The hyperfine ground state of a vacancy with 24 nuclei

A spin 1, S₁, has H = Σ A S₁·I (model values, MHz) with 6 × ¹⁴N (I = 1, A = 40), 6 × ¹⁴N (I = 1, A = 30), 3 × ¹⁴N (I = 1, A = 10), 6 × ¹⁴N (I = 1, A = 4) and 3 × ¹¹B (I = 3/2, A = −2). Bound the lowest energy E₀.

Bounds are rounded outwards (lower ones down, upper ones up), term by term in the sums for δ. Errors come from the printed bounds.

E₀ is at least the sum of the minima of H's parts, and for spins a ≤ b a dot product lies between −a(b+1) and ab. Nucleus by nucleus, E₀ ≥ −6×40×1×(1 + 1) − 6×30×1×(1 + 1) − 3×10×1×(1 + 1) − 6×4×1×(1 + 1) − 3×2×1×(3/2) = −957.

Call the groups' total spins S₂ to S₆. A star of bonds has no sign problem, so by Perron–Frobenius the ground state has each at its largest size, K = 6×1 = 6 for S₂, 6×1 = 6 for S₃, 3×1 = 3 for S₄, 6×1 = 6 for S₅ and 3×3/2 = 9/2 for S₆. Lieb–Mattis gives its total spin, S = |6 + 6 + 3 + 6 − 9/2 − 1| = 31/2. The collinear state gives E₀ ≤ −1×(40×6 + 30×6 + 10×3 + 4×6 + 2×9/2) = −483, and group by group E₀ ≥ −40×1×(6 + 1) − 30×1×(6 + 1) − 10×1×(3 + 1) − 4×1×(6 + 1) − 2×1×(9/2) = −567.

Slice the couplings into nested layers, each with one coupling to a sum of spins S(…):
  10 S₁·S₂ ≥ −10×1×(6 + 1) = −70
  20 S₁·S(2,3) ≥ −20×1×(12 + 1) = −260
  6 S₁·S(2,3,4) ≥ −6×1×(15 + 1) = −96
  4 S₁·S(2,3,4,5) ≥ −4×1×(21 + 1) = −88
  −2 S₁·S₆ ≥ −2×1×(9/2) = −9
So E₀ ≥ −523.

The negative couplings give at least −9, and the positive ones can be treated better. Split S₁ into 2 spins 1/2, and minimize each alone. For spin 1/2 and A > 0 the ground state has every group up and the central spin down, mixed with single flip-flops. Its energy is −ΣAK/2 − δ, where the secular equation reads δ = Σ A²K/(2ΣAK + 2δ − A). Here 2ΣAK = 948 and A²K = 40²×6 = 9600, 30²×6 = 5400, 10²×3 = 300, 4²×6 = 96. The right side falls with δ, so upper and lower bounds alternate, starting from half the largest A:
  δ ≤ 20 gives δ ≥ 9600/948 + 5400/958 + 300/978 + 96/984 ≥ 10.12 + 5.63 + 0.3 + 0.09 = 16.14
  δ ≥ 16.14 gives δ ≤ 9600/940.28 + 5400/950.28 + 300/970.28 + 96/976.28 ≤ 10.21 + 5.69 + 0.31 + 0.1 = 16.31
  δ ≤ 16.31 gives δ ≥ 9600/940.62 + 5400/950.62 + 300/970.62 + 96/976.62 ≥ 10.206 + 5.68 + 0.309 + 0.098 = 16.293
  δ ≥ 16.293 gives δ ≤ 9600/940.586 + 5400/950.586 + 300/970.586 + 96/976.586 ≤ 10.207 + 5.681 + 0.31 + 0.099 = 16.297
So E₀ ≥ −9 − 2×(948/4 + 16.297) = −515.594.

From above, couple spins of sizes a and b to c (a ⊗ b → c), step by step. In a coupled state Sᵢ acts as gᵢS(X) (projection theorem), with g = 1 at first. Joining X to Y adds the energy G times the product S(X)·S(Y), where G = Σ A gᵢgⱼ over the bonds between them:
  Align S(2,3) to 12: g = 1/2.
  Align S(4,5) to 9: g = 1/3 for spin 3 and 2/3 for spin 6.
  S₁ with S(2,3), 1 ⊗ 12 → 11: product (132 − 2 − 156)/2 = −13, G = 40×(1/2) + 30×(1/2) = 35, energy −455; g scales by (2 − 13)/132 = −1/12 and 13/12.
  S(1,2,3) with S(4,5), 11 ⊗ 9 → 20: product (420 − 132 − 90)/2 = 99, G = 10×(−1/12)×(1/3) + 4×(−1/12)×(2/3) = −0.5, energy −49.5; g scales by (132 + 99)/420 = 11/20 and 9/20.
  S(1…5) with S₆, 20 ⊗ 9/2 → 31/2: product (255.75 − 420 − 24.75)/2 = −94.5, G = −2×(−11/240) = 11/120, energy −8.6625.
So E₀ ≤ −455 − 49.5 − 8.6625 = −513.1625, with S = 31/2.

Diagonalizing 2955 states certifies −515.32 ≤ E₀ ≤ −515.31 MHz. Measured from the upper end, and relative to the 32.31 that it gains below the collinear state, the errors are 1367% for nuclei, 160% for groups, 24% for layers, 0.88% for δ and 6.6% for the coupled state. At total Sᶻ = 31/2, ⟨Sᶻ⟩ ≈ −0.917 for S₁, 5.859 for S₂, 5.879 for S₃, 2.958 for S₄, 5.944 for S₅ and −4.222 for S₆, which add up to it apart from rounding.